Choosing N-representability conditions beyond P, Q and G: 7 electrons in 6 orbitals of the radical C#C[CH]O with its C2–C3 bond stretched to 3.05 Å

The radical C₃H₃O (SMILES C#C[CH]O, with its heavy atoms numbered from the left), with its C2–C3 bond stretched from 1.36 to 3.05 Å. Bond lengths in Å: C1–C2 1.22. We keep 7 electrons in 6 localized ROHF/6-31G* orbitals of the doublet, and freeze the other 22. Filled in the mean field: 1 = p(O), 2 = σ(C2–C3), 3 = π(C1–C2). Half filled: 4 = p(C3). Empty: 5 = σ*(C2–C3), 6 = π*(C1–C2).

H = Σ h_pq E_pq + ½ Σ (pq|rs)(E_pq E_rs − δ_qr E_ps), where E_pq = a_p†a_q + b_p†b_q, and a and b annihilate up and down electrons. Our bounds are for this finite model, defined by these rounded integrals, with h_pq = h_qp, (pq|rs) = (qp|rs) = (rs|pq) and all others zero. Repulsion integrals under 2 were replaced by their mean field. All energies are in millihartree.
h11 = −2354, h22 = −2172, h33 = −1819, h44 = −1979, h55 = −2032, h66 = −1529, h13 = −2, h14 = −11, h16 = −2, h25 = −1, h34 = −5, h36 = 220, h46 = −6
(11|11) = 714, (11|22) = 203, (11|33) = 117, (11|44) = 395, (11|55) = 330, (11|66) = 121, (22|22) = 458, (22|33) = 316, (22|44) = 280, (22|55) = 373, (22|66) = 352, (33|33) = 479, (33|44) = 140, (33|55) = 217, (33|66) = 482, (44|44) = 567, (44|55) = 458, (44|66) = 146, (55|55) = 493, (55|66) = 236, (66|66) = 514
(14|14) = 64, (15|15) = 6, (23|23) = 19, (24|24) = 11, (25|25) = 124, (26|26) = 35, (35|35) = 6, (36|36) = 134, (45|45) = 23, (56|56) = 12
(11|14) = −111, (11|25) = −64, (11|34) = 3, (11|36) = −16, (11|46) = 5, (22|14) = 25, (22|25) = 70, (22|36) = −98, (33|14) = 7, (33|25) = 92, (33|34) = −6, (33|36) = 5, (33|46) = −4, (44|14) = 59, (44|16) = 2, (44|25) = −123, (44|34) = 6, (44|36) = −23, (44|46) = 8, (55|14) = 43, (55|25) = −72, (55|34) = 4, (55|36) = −53, (55|46) = 5, (66|14) = 8, (66|25) = 109, (66|34) = −6, (66|36) = −8, (66|46) = −4
(12|24) = 3, (12|45) = −4, (14|25) = −20, (14|36) = −2, (15|24) = −3, (15|45) = 5, (23|24) = 2, (23|26) = −25, (23|35) = 10, (23|56) = −14, (24|26) = −2, (24|45) = −13, (25|34) = −3, (25|36) = −40, (25|46) = −3, (26|35) = −12, (26|56) = 20, (34|36) = −2, (35|56) = −7, (36|46) = −2

How cheaply can we bound the energy E of the lowest doublet to within 2? The variational 2-RDM (two-electron reduced density matrix) lower bound, or bootstrap, is a semidefinite program. Its unknowns are the one- and two-body moments (expectation values), and it minimizes ⟨H⟩ under conditions that the true state meets. The moments that it finds, the minimizer, need not be those of any state. They can be taken real, and averaged over spin rotations and the changes of orbitals' signs that leave H unchanged. For an open shell, averaging over rotations makes the program smaller but the bound weaker. We start with the sum rules ⟨N⟩ = 7, ⟨E_pq N⟩ = 7⟨E_pq⟩ and ⟨S²⟩ = ¾, and with ⟨O†O⟩ ≥ 0 for every O that removes two electrons (the P condition), adds two (Q) or moves one (G). At each step we try further conditions, going on to larger ones, up to a limit, if none gains much. We shortlist them by their results, and from that list keep the cheapest that meets the target, or else the cheapest that gains at least two thirds as much as the best.

For orbital 1, say, α1 = a1†a1, β1 = b1†b1, α1′ = 1 − α1, n1 = E11, m1 = 2 − n1, q1 = n1 − 1, S1 is its spin, and z1, s1 and d1 project on zero, single and double occupation. A configuration lists the number of electrons in each orbital. The upper bound comes from a truncated configuration-interaction (CI) trial state, here CI with a fixed number of electrons in each group of orbitals (2 in {1}, 2 in {2,5}, 2 in {3,6}, 1 in {4}), at −9008.28. Its main configurations, with their weights rounded down, are 222100 92.0%, 202120 2.8%, 220102 2.6%, 212110 1.4%, 211111 0.73%, 200122 0.10%. We build several such states with the help of full CI, which is affordable here, and pick one with a small error. Full CI also guides the search, by showing how much is left to gain. Numbers are computed in floating point unless they are called proved. Proved bounds are rounded outwards. Unproved energies and gains can be off by 1 in their last digit, as we round them so that they add up. Working uses the printed numbers, an expectation value given without working uses the unrounded moments, and a 0 may be a small number rounded.

Step 1. P, Q and G give −9020.22, which leaves a gap of 11.94. We show a few of the moments, rounded, in units of 10⁻⁴. We mostly pick ones that differ a lot from the trial state's, or that a test below depends on.
moment | meaning | trial state | minimizer
m2n6 | holes in σ(C2–C3) times electrons in π*(C1–C2) | 133 | 627
m2q4 | holes in σ(C2–C3) times excess electrons in p(C3) | 0 | −432
m3n6 | holes in π(C1–C2) times electrons in π*(C1–C2) | 1211 | 1420
n5n6 | electrons in σ*(C2–C3) times electrons in π*(C1–C2) | 133 | 616
q4n5 | excess electrons in p(C3) times electrons in σ*(C2–C3) | 0 | −436
S3·S4 | spin correlation of π(C1–C2) and p(C3) | 1 | 158
E52² | a pair from σ(C2–C3) to σ*(C2–C3) | −3363 | −3881
Against the trial state, the minimizer changes the terms of H that move no electrons by +7.7. Among the others, it saves most on moving a pair from σ(C2–C3) to σ*(C2–C3) (−6.4), then a pair from σ(C2–C3) to π*(C1–C2) (−4.3), then a pair from π(C1–C2) to π*(C1–C2) (−2.4).

Erdahl's T1 condition is ⟨O†O + OO†⟩ ≥ 0 for any sum O of products of three annihilators. The three-body terms cancel. T2 is like T1, but for products of a creator followed by two annihilators. The negative eigenvalues of the whole T1 matrix, over spin orbitals, add up to −2649 in those units, with most weight on products of the orbitals 236 (35%), 445 (12%), 346 (12%) and 245 (8%). Those of T2 add up to −9429, led by 5†36 (12%), 2†25 (7%), 6†36 (5%) and 3†25 (5%).

To find the numbered tests, we scan thousands of simple inequalities at the minimizer, and pick a few that it breaks, favouring short ones with a large estimated gain. For contrast, we sometimes add one that it meets.

(1) An odd number of electrons in σ(C2–C3), π(C1–C2) and π*(C1–C2) leaves a net spin. With Y = m2 + m3 − n6 − 1 and T = S2 + S3 + S6, Y + 2Tz is odd, so its square is at least 1, and averaging over rotations gives 3Y² + 4T² ≥ 3.
⟨Y²⟩ = ⟨1 − m2 − m3 + 3 n6 + 2 z2 + 2 z3 + 2 d6 + 2 m2m3 − 2 m2n6 − 2 m3n6⟩ = 10000 − 1048 − 811 + 3(749) + 2(448) + 2(338) + 2(362) + 2(199) − 2(627) − 2(1420) = 8988
⟨T²⟩ = ⟨¾ s2 + ¾ s3 + ¾ s6 + 2 S2·S3 + 2 S2·S6 + 2 S3·S6⟩ = ¾(152) + ¾(134) + ¾(25) + 2(−85) + 2(23) + 2(−25) ≈ 59
⟨3Y² + 4T² − 3⟩ = 3(8988) + 4(59) − 30000 = −2800, which is impossible. The trial state gives 5.8.

(2) An orbital that is empty or doubly occupied acts as a spin ½ (Anderson's pseudospin), which adding a pair flips. W = ¼[(n2 − 1)(n4 − 1) − (E24² + E42²)] is a product of the pseudospins of σ(C2–C3) and p(C3). It is ¼ or −¾ if neither is singly occupied, and otherwise 0. So W ≤ ¼(1 − s4).
⟨¼(1 − s4) − W⟩ = ⟨¼ − ¼ q4 − ¼ s4 + ¼ m2q4 + ½ E42²⟩ = 2500 − ¼(−18) − ¼(9871) + ¼(−432) + ½(−21) ≈ −82, which is impossible. The trial state gives 0.

(3) This tests the spins and occupations of π(C1–C2), σ*(C2–C3) and π*(C1–C2) with the T2 operators u = b5†a3b6 and v = b5†b3a6, writing (u,v) for ⟨u†v + vu†⟩.
(u,u) = ⟨α3β5′β6 + α3′β5β6′⟩ = ⟨½ n6 + ¼ m3n5 − ¼ m3n6 − ¼ n5n6 + ⅓ S3·S5 − ⅓ S3·S6 − ⅓ S5·S6⟩ = ½(749) + ¼(185) − ¼(1420) − ¼(616) + ⅓(6) − ⅓(−25) − ⅓(−39) ≈ −65, which is already impossible
(v,v) = ⟨β3β5′α6 + β3′β5α6′⟩ = ⟨½ n6 + ¼ m3n5 − ¼ m3n6 − ¼ n5n6 − ⅓ S3·S5 − ⅓ S3·S6 + ⅓ S5·S6⟩ = ½(749) + ¼(185) − ¼(1420) − ¼(616) − ⅓(6) − ⅓(−25) + ⅓(−39) ≈ −95, which is already impossible
(u,v) = ⟨−a3†b6†b3a6⟩ = ⟨⅔ S3·S6⟩ = ⅔(−25) ≈ −16.7
For O = u + v, (O,O) = −65 + (−95) + 2(−16.7) ≈ −193, which is impossible. The trial state gives 28.

Three sets in braces give the orbitals for each of O's three factors. Doublet or quartet limits O to that spin. We can ask that a few orbitals have a positive reduced density matrix, with only the electron numbers and spins that the other orbitals can complete. Its higher moments are new unknowns, shared with any other condition on those orbitals.
A condition's cost is its number of Lagrange multipliers: one for an equation or inequality, and r(r + 1)/2 for each spin block with r rows, which makes 2034 for P, Q and G. Its least eigenvalue is that of its matrix at the current minimizer, in the moments' units, with a row for each distinct product of operators. Its gain is the rise in the bound when we add it and solve again. A density matrix has a row for each allowed state. Higher moments are chosen to make the least eigenvalue as large as possible, even where kept conditions share them.
To search for good orbitals for a type of condition, we estimate the gains of many choices, solve with up to three of the most promising, and list the best. Other candidates may just take the orbitals of a numbered test. In all we solve with 10 conditions, and list 9.
condition | cost | least eigenvalue | gain
(1) alone | 1 | – | 2.26
(2) alone | 1 | – | 0.47
density matrix of {2,4} | 15 | −41 | 0.78
(1) for every choice of orbitals | 20 | – | 2.28
doublet T2 on {2,5}†{3}{3,6} | 21 | −128 | 3.07
(3) for every choice of orbitals | 60 | – | 2.42
doublet T1 on {2,3,5}{2,3,5}{3,5,6} | 153 | −123 | 4.59
T2 on {2,5,6}†{2,3}{3,6} | 276 | −129 | 4.95
density matrices of {2,3,6}, {2,4,5} and {3,5,6} | 312 | −12 | 6.92
We keep T2 on {2,5,6}†{2,3}{3,6}, and the gap falls to 6.99.

Step 2.
moment | meaning | trial state | minimizer
d5 | σ*(C2–C3) doubly occupied | 301 | 441
q4 | excess electrons in p(C3) | 0 | −108
m2n6 | holes in σ(C2–C3) times electrons in π*(C1–C2) | 133 | 458
S3·S4 | spin correlation of π(C1–C2) and p(C3) | 1 | −143
E62² | a pair from σ(C2–C3) to π*(C1–C2) | 0 | −1140

The negative eigenvalues of T1 add up to −1569, led by 236 (23%), 245 (17%), 346 (15%) and 445 (9%). Those of T2 add up to −6237, led by 5†25 (7%), 5†36 (7%), 2†25 (6%) and 5†45 (5%).

(4) X = m1 − q4, or 3 less the electrons in p(O) and p(C3), takes integer values, so X² ≥ X.
⟨X⟩ = ⟨m1 − q4⟩ = 25 − (−108) = 133
⟨X²⟩ = ⟨1 + m1 + 2 z1 − s4 − 2 m1q4⟩ = 10000 + 25 + 2(3) − 9883 − 2(18) = 112
⟨½X(X − 1)⟩ = ½(112) − ½(133) = −10.5, which is impossible. The trial state gives 0.

(5) An odd number of electrons in σ(C2–C3), π(C1–C2) and π*(C1–C2) leaves a net spin. With Y = m2 + m3 − n6 − 1 and T = S2 + S3 − S6, Y + 2Tz is odd, so 3Y² + 4T² ≥ 3.
⟨Y²⟩ = ⟨1 − m2 − m3 + 3 n6 + 2 z2 + 2 z3 + 2 d6 + 2 m2m3 − 2 m2n6 − 2 m3n6⟩ = 10000 − 948 − 704 + 3(748) + 2(384) + 2(288) + 2(324) + 2(206) − 2(458) − 2(1276) = 9528
⟨T²⟩ = ⟨¾ s2 + ¾ s3 + ¾ s6 + 2 S2·S3 − 2 S2·S6 − 2 S3·S6⟩ = ¾(181) + ¾(128) + ¾(101) + 2(−60) − 2(22) − 2(−22) = 187.5
⟨3Y² + 4T² − 3⟩ = 3(9528) + 4(187.5) − 30000 = −666, which is impossible. The trial state gives 128.

(6) The spin of p(C3) can couple to σ*(C2–C3) only while that holds one electron, and S4·S5 is −¾ in a singlet and ¼ in a triplet. So S4·S5 ≤ ¼ s5.
⟨¼ s5 − S4·S5⟩ = ¼(156) − 92 = −53, which is impossible. The trial state gives 21. Mixing in 53/74 ≈ 72% of the trial state would repair it, so alone it can close at most that much of the gap.

We solve with 12 conditions, and list 8.
condition | cost | least eigenvalue | gain
(6) alone | 1 | – | 0.12
(4) alone | 1 | – | 0.03
(4) for every choice of orbitals | 15 | – | 0.03
(5) for every choice of orbitals | 60 | – | 0.36
doublet T1 on {4}{2,5}{1,2,3,4,5} | 105 | −124 | 0.93
doublet T2 on {2,5}†{2,4}{4,5} | 105 | −148 | 0.65
density matrices of {2,4,5}, {3,5,6} and {4,5,6} | 312 | −15 | 2.28
T2 on {2,5}†{2,5}{1,4,6} | 378 | −160 | 0.76
We keep the density matrices of {2,4,5}, {3,5,6} and {4,5,6}, and the gap falls to 4.71.

Step 3.
moment | meaning | trial state | minimizer
s4 | p(C3) singly occupied | 10000 | 9937
m1q4 | holes in p(O) times excess electrons in p(C3) | 0 | 35
S3·S4 | spin correlation of π(C1–C2) and p(C3) | 1 | 39
E23E65 | electrons from π(C1–C2) to σ(C2–C3) and from σ*(C2–C3) to π*(C1–C2) | 541 | 660
E41E52 | electrons from p(O) to p(C3) and from σ(C2–C3) to σ*(C2–C3) | 0 | 747

The negative eigenvalues of T1 add up to −796, led by 236 (21%), 245 (11%), 256 (11%) and 346 (8%). Those of T2 add up to −3261, led by 2†25 (7%), 2†24 (5%), 5†36 (4%) and 5†25 (4%).

(7) X = 2 m1 − q4 takes integer values, so X² ≥ X.
⟨X⟩ = ⟨2 m1 − q4⟩ = 2(40) − (−55) = 135
⟨X²⟩ = ⟨1 + 4 m1 + 8 z1 − s4 − 4 m1q4⟩ = 10000 + 4(40) + 8(3) − 9937 − 4(35) = 107
⟨½X(X − 1)⟩ = ½(107) − ½(135) = −14, which is impossible. The trial state gives 0.

(8) This tests the amplitude for moving two electrons from π(C1–C2) and σ*(C2–C3) to σ(C2–C3) and π*(C1–C2) with the T2 operators u = b6†a3a6, v = b5†a2a6, w = b5†a5a6 and x = b4†a4a6.
(u,u) = ⟨α3α6β6′ + α3′α6′β6⟩ = ⟨½ n6 − d6 + ⅔ S3·S6⟩ = 45
(v,v) = ⟨α2β5′α6 + α2′β5α6′⟩ = ⟨½ n6 + ¼ m2n5 − ¼ m2n6 − ¼ n5n6 + ⅓ S2·S5 + ⅓ S2·S6 + ⅓ S5·S6⟩ = 561
(w,w) = ⟨α5β5′α6 + α5′β5α6′⟩ = ⟨½ n5 − d5 + ⅔ S5·S6⟩ = 88
(x,x) = ⟨α4β4′α6 + α4′β4α6′⟩ = ⟨½ s4 + ⅔ S4·S6⟩ = 4972
(u,v) = ⟨−a2†b6†b5a3⟩ = ⟨−⅓ E23E65 − ⅙ E63E25⟩ = −156
(u,w) = ⟨−a5†b6†b5a3⟩ = ⟨−⅙ E63n5 − ⅓ E53E65⟩ = 19
(u,x) = ⟨−a4†b6†b4a3⟩ = ⟨−⅙ E63 − ⅙ E63q4 − ⅓ E43E64⟩ = −34
(v,w) = ⟨−a5†a2β5 + a5†a2α6⟩ = ⟨−½ E52n5 + ⅙ E52n6 − ⅙ E62E56⟩ = −151
(v,x) = ⟨−a4†b5†b4a2⟩ = ⟨−⅙ E52 − ⅙ E52q4 − ⅓ E42E54⟩ = −493
(w,x) = ⟨−a4†b5†b4a5⟩ = ⟨⅔ S4·S5⟩ = 22
For O = 20u + 8v + 8w + x, (O,O) = 400(45) + 64(561) + 64(88) + 4972 + 320(−156) + 320(19) + 40(−34) + 128(−151) + 16(−493) + 16(22) = −7556, which is impossible. The trial state gives 6508.

We solve with 12 conditions, and list 8.
condition | cost | least eigenvalue | gain
(7) alone | 1 | – | 0.03
(8) with any coefficients | 10 | −14 | 0.08
density matrix of {1,4} | 15 | −3.5 | 0.19
T2 on {3,4,6}†{6}{2,5} | 99 | −23 | 0.07
doublet T1 on {2,3}{2,5,6}{3,5,6} | 171 | −24 | 0.61
density matrices of {2,3,6}, {2,5,6} and {3,4,6} | 312 | −3.2 | 0.87
T2 on {4,5,6}†{6}{2,3,4,5} | 378 | −20 | 0.16
doublet T2 on {2,5}†{1,3,4}{3,4,6} | 406 | −60 | 0.15
We keep doublet T1 on {2,3}{2,5,6}{3,5,6}, and the gap falls to 4.10.

Step 4.
moment | meaning | trial state | minimizer
s4 | p(C3) singly occupied | 10000 | 9951
z2 | σ(C2–C3) empty | 301 | 318
S2·S3 | spin correlation of σ(C2–C3) and π(C1–C2) | −52 | −79
S3·S4 | spin correlation of π(C1–C2) and p(C3) | 1 | 62
E41E52 | electrons from p(O) to p(C3) and from σ(C2–C3) to σ*(C2–C3) | 0 | 645
Against the trial state, the minimizer changes the terms of H that move no electrons by +5.3. Among the others, it saves most on moving two electrons from p(O) and σ(C2–C3) to p(C3) and σ*(C2–C3) (−2.5), then a pair from σ(C2–C3) to π*(C1–C2) (−2.3), then two electrons from σ(C2–C3) and π(C1–C2) to σ*(C2–C3) and π*(C1–C2) (−2.0).

The negative eigenvalues of T1 add up to −525, led by 236 (26%), 346 (15%), 445 (11%) and 245 (8%). Those of T2 add up to −2158, led by 2†25 (8%), 3†34 (5%), 4†36 (5%) and 2†24 (5%).

(9) While σ(C2–C3) holds one electron, the other orbitals have spin 0 or 1, to make ½ in all. Then S2·S = ½(S² + S2² − (S − S2)²) is ¾ or −¼. So S2·S ≥ −¼ s2.
⟨S2·S⟩ = ⟨¾ s2 + S1·S2 + S2·S3 + S2·S4 + S2·S5 + S2·S6⟩ = ¾(233) + (−6) + (−79) + (−131) + (−67) + 5 ≈ −103
⟨¼ s2 + S2·S⟩ = ¼(233) + (−103) ≈ −45, which is impossible. The trial state gives 28.7. So alone it can close at most 45/73.7 ≈ 61% of the gap.

(10) The spin of σ(C2–C3) can't pair fully with π(C1–C2), p(C3) and σ*(C2–C3) at once. They have spin j ≤ 3/2, and its product with a spin ½ is at least −(j + 1)/2. So S2·(S3 + S4 + S5) ≥ −(5/4) s2.
⟨(5/4) s2 + S2·S3 + S2·S4 + S2·S5⟩ = (5/4)(233) + (−79) + (−131) + (−67) = 14.25, so it holds. The trial state gives 75.

(11) W = S2·S3 − S3·S4 vanishes unless π(C1–C2) has an unpaired electron. If only orbital 2 has one too, W ≥ −¾, and if only 4 has, W ≥ −¼. If both have, W is 0 in the quartet and ±½√3 in the doublets. So, rounding down, W ≥ −⅞ s3.
⟨⅞ s3 + S2·S3 − S3·S4⟩ = ⅞(118) + (−79) − 62 ≈ −38, which is impossible. The trial state gives 17.3. So alone it can close at most 38/55.3 ≈ 69% of the gap.

Braces limit O to some orbitals.
We solve with 18 conditions, and list 12.
condition | cost | least eigenvalue | gain
(9) alone | 1 | – | 0.16
(11) alone | 1 | – | 0.07
(9) for every choice of orbitals | 6 | – | 0.16
doublet T2 on {4}†{3}{4,6} | 10 | −31 | 0.08
T2 on {4}†{3}{4,6} | 13 | −31 | 0.08
(11) for every choice of orbitals | 120 | – | 0.07
density matrices of {2,3,4}, {3,4,5} and {3,4,6} | 312 | −5.3 | 0.25
doublet T1 on {4}{1,2,3,5}{1,2,4,5,6} | 378 | −37 | 0.54
density matrices of {1,3,4}, {2,3,4}, {3,4,5} and {3,4,6} | 416 | −5.3 | 0.46
quartet T2 on {2,3,5,6}†{2,4,5,6}{3,4,5,6} | 820 | −21 | 0.42
T1 on {2,3,4,5,6} | 875 | −51 | 0.75
T1 on {4,6}{1,3,5}{2,3,4,5,6} | 940 | −48 | 0.61
We keep doublet T1 on {4}{1,2,3,5}{1,2,4,5,6}, and the gap falls to 3.56.

Step 5.
moment | meaning | trial state | minimizer
n5 | electrons in σ*(C2–C3) | 829 | 918
s4 | p(C3) singly occupied | 10000 | 9942
S2·S3 | spin correlation of σ(C2–C3) and π(C1–C2) | −52 | −72
S2·S4 | spin correlation of σ(C2–C3) and p(C3) | −106 | −128
E41E52 | electrons from p(O) to p(C3) and from σ(C2–C3) to σ*(C2–C3) | 0 | 610

The negative eigenvalues of T1 add up to −408, led by 236 (23%), 245 (16%), 256 (11%) and 346 (10%). Those of T2 add up to −1571, led by 2†24 (8%), 2†25 (8%), 5†36 (5%) and 6†36 (5%).

(12) This tests the spins and occupations of σ(C2–C3), π(C1–C2) and p(C3) with the T2 operators u = b2†a2a4, v = b3†a3a4, w = b5†a4a5 and x = b6†a4a6.
(u,u) = ⟨α2β2′α4 + α2′β2α4′⟩ = ⟨½ m2 − z2 + ⅔ S2·S4⟩ = ½(866) − 314 + ⅔(−128) ≈ 34
(v,v) = ⟨α3β3′α4 + α3′β3α4′⟩ = ⟨½ m3 − z3 + ⅔ S3·S4⟩ = ½(686) − 286 + ⅔(15) = 67
(w,w) = ⟨α4α5β5′ + α4′α5′β5⟩ = ⟨½ n5 − d5 + ⅔ S4·S5⟩ = ½(918) − 319 + ⅔(35) ≈ 163
(x,x) = ⟨α4α6β6′ + α4′α6′β6⟩ = ⟨½ n6 − d6 + ⅔ S4·S6⟩ = ½(692) − 293 + ⅔(8) ≈ 58
(u,v) = ⟨−a2†b3†b2a3⟩ = ⟨⅔ S2·S3⟩ = ⅔(−72) = −48
(u,w) = ⟨a2†b5†b2a5⟩ = ⟨−⅔ S2·S5⟩ = −⅔(−65) ≈ 43
(u,x) = ⟨a2†b6†b2a6⟩ = ⟨−⅔ S2·S6⟩ = −⅔(5) ≈ −3.3
(v,w) = ⟨a3†b5†b3a5⟩ = ⟨−⅔ S3·S5⟩ = −⅔(16) ≈ −10.7
(v,x) = ⟨a3†b6†b3a6⟩ = ⟨−⅔ S3·S6⟩ = −⅔(−25) ≈ 16.7
(w,x) = ⟨−a5†b6†b5a6⟩ = ⟨⅔ S5·S6⟩ = ⅔(−61) ≈ −41
For O = 3u + 2v − w − x, (O,O) = 9(34) + 4(67) + 163 + 58 + 12(−48) − 6(43) − 6(−3.3) − 4(−10.7) − 4(16.7) + 2(−41) ≈ −125, which is impossible. The trial state gives 54. So alone it can close at most 125/179 ≈ 70% of the gap.

T2′ extends T2 by letting each of its two squares add its own single annihilators, on any of the same orbitals, to O. Three-positivity is ⟨O†O⟩ ≥ 0 for every O with terms of degree one and three, with the three-body moments as new unknowns.
We solve with 21 conditions, and list 12.
condition | cost | least eigenvalue | gain
(12) alone | 1 | – | 0.05
(12) with any coefficients | 10 | −8.6 | 0.06
density matrices of {1,3,4}, {1,4,6}, {2,3,4} and {3,4,6} | 416 | −1.5 | 0.13
T2′ on {3,4,6} | 606 | −7.7 | 0.00
doublet T1 on {2,3,4,5,6} | 820 | −47 | 0.26
T1 on {2,3,4,5,6} | 875 | −47 | 0.38
T2 on {2,3,4,5,6}†{2,3}{4,5} | 1030 | −11 | 0.04
doublet T2 on {2,3,5}†{2,4}{3,4,5,6} | 1035 | −51 | 0.08
three-positivity on {3,4,6} | 1094 | −9.6 | 0.02
density matrices of {2,3,4,5} and {2,3,5,6} | 1692 | −0.98 | 1.24
T2 on {2,3,5,6}†{4,5}{2,3,4,5,6} | 2486 | −52 | 0.29
all of T1 | 2695 | −48 | 0.51
We keep the density matrices of {2,3,4,5} and {2,3,5,6}, and the gap falls to 2.32.

Step 6.
moment | meaning | trial state | minimizer
s4 | p(C3) singly occupied | 10000 | 9981
m2n6 | holes in σ(C2–C3) times electrons in π*(C1–C2) | 133 | 186
S3·S6 | spin correlation of π(C1–C2) and π*(C1–C2) | −19 | −24
E64m3 | an electron from p(C3) to π*(C1–C2), times holes in π(C1–C2) | 0 | −67
E41E52 | electrons from p(O) to p(C3) and from σ(C2–C3) to σ*(C2–C3) | 0 | 461

The negative eigenvalues of T1 add up to −190, led by 245 (16%), 346 (14%), 235 (13%) and 256 (10%). Those of T2 add up to −759, led by 6†25 (8%), 4†25 (7%), 6†36 (6%) and 2†24 (5%).

(13) This tests the amplitude for moving two electrons from π(C1–C2) and σ*(C2–C3) to σ(C2–C3) and π*(C1–C2) with the T2 operators u = b6†a3a6, v = b4†a3a6, w = b3†a3a4 and x = b5†a2a6.
(u,u) = ⟨α3α6β6′ + α3′α6′β6⟩ = ⟨½ n6 − d6 + ⅔ S3·S6⟩ = 31
(v,v) = ⟨α3β4′α6 + α3′β4α6′⟩ = ⟨¼ m3 + ¼ n6 + ¼ m3q4 − ¼ m3n6 − ¼ q4n6 + ⅓ S3·S4 + ⅓ S3·S6 + ⅓ S4·S6⟩ = 16
(w,w) = ⟨α3β3′α4 + α3′β3α4′⟩ = ⟨½ m3 − z3 + ⅔ S3·S4⟩ = 53
(x,x) = ⟨α2β5′α6 + α2′β5α6′⟩ = ⟨½ n6 + ¼ m2n5 − ¼ m2n6 − ¼ n5n6 + ⅓ S2·S5 + ⅓ S2·S6 + ⅓ S5·S6⟩ = 574
(u,v) = ⟨b6†b4α3′ − b6†b4α6⟩ = ⟨−½ E64n6 + ⅓ E64m3 − ⅙ E63E34⟩ = −18
(u,w) = ⟨−a4†b6†b3a6⟩ = ⟨−⅙ E43n6 − ⅓ E63E46⟩ = −7
(u,x) = ⟨−a2†b6†b5a3⟩ = ⟨−⅓ E23E65 − ⅙ E63E25⟩ = −129
(v,w) = ⟨−a6†b3†b4a4⟩ = ⟨−½ E34E64⟩ = 0
(v,x) = ⟨−a3†b5†b4a2⟩ = ⟨−⅓ E32E54 − ⅙ E52E34⟩ = −1
(w,x) = 0
For O = 5u + 3v + w + x, (O,O) = 25(31) + 9(16) + 53 + 574 + 30(−18) + 10(−7) + 10(−129) + 6(0) + 6(−1) + 2(0) = −360, which is impossible. The trial state gives 179. So alone it can close at most 360/539 ≈ 67% of the gap.

We solve with 15 conditions, and list 12.
condition | cost | least eigenvalue | gain
(13) alone | 1 | – | 0.02
density matrices of {1,2,3}, {1,4,5}, {1,4,6} and {3,4,6} | 416 | −1.2 | 0.16
T2 on {3,4,5,6}†{2,3}{4,6} | 664 | −11 | 0.03
three-positivity on {1,4,5} | 1094 | −3.0 | 0.06
doublet T2 on {2,4,5,6}†{2,4,5}{2,4,5,6} | 1830 | −35 | 0.02
doublet T1 | 2485 | −37 | 0.16
all of T1 | 2695 | −37 | 0.17
quartet T2 on {1,3,4,5,6}†{1,3,4,5,6}{2,3,4,5,6} | 2850 | −15 | 0.05
three-positivity on {1,2,4,5} | 5732 | −8.3 | 0.17
T2 on {1,2,3,4,5,6}†{2,5}{1,2,3,4,5,6} | 8745 | −27 | 0.29
T2′ on {1,2,3,4,5,6}†{2,5}{1,2,3,4,5,6} | 10263 | −30 | 0.47
three-positivity on {2,3,4,5,6} | 21330 | −34 | 0.39
We keep T2′ on {1,2,3,4,5,6}†{2,5}{1,2,3,4,5,6}, and the gap falls to 1.85.

These six additions cost 13092, and meet the target. Leaving out each addition in turn would lose 0.00, 0.00, 0.00, 0.00, 0.40 and 0.47. So doublet T1 on {4}{1,2,3,5}{1,2,4,5,6}, the costliest that the target can spare, could now be dropped, which would save 378 and leave a gap of 1.85. For comparison, P, Q and G would leave 3.21 with all of T1 at a cost of 2695, or 1.72 with all of T2′ at a cost of 30201.

For the member of the multiplet with Sz = S, which S₊ annihilates, instead of the average over rotations, P, Q and G alone would cost 5772 and leave an energy gap of 6.71.

For the conditions that we kept, the Lagrange multipliers write H as a constant plus terms with nonnegative expectation values (a sum-of-squares certificate, too long to print). Rounding them and the trial state, checking in exact arithmetic and rounding the result outwards proves −9010.13 ≤ E ≤ −9008.28.
Evaluating the certificate in the trial state shows where the remaining gap is, rounded so as to add up: 0.13 in P, 0.15 in Q, 0.17 in G, 0.04 in doublet T1 on {4}{1,2,3,5}{1,2,4,5,6}, 0.51 in the density matrices of {2,3,4,5} and {2,3,5,6} and 0.85 in T2′ on {1,2,3,4,5,6}†{2,5}{1,2,3,4,5,6}. The other conditions have under 0.01 each. Full CI gives −9009.80, so 1.52 of the gap is the trial state's own error.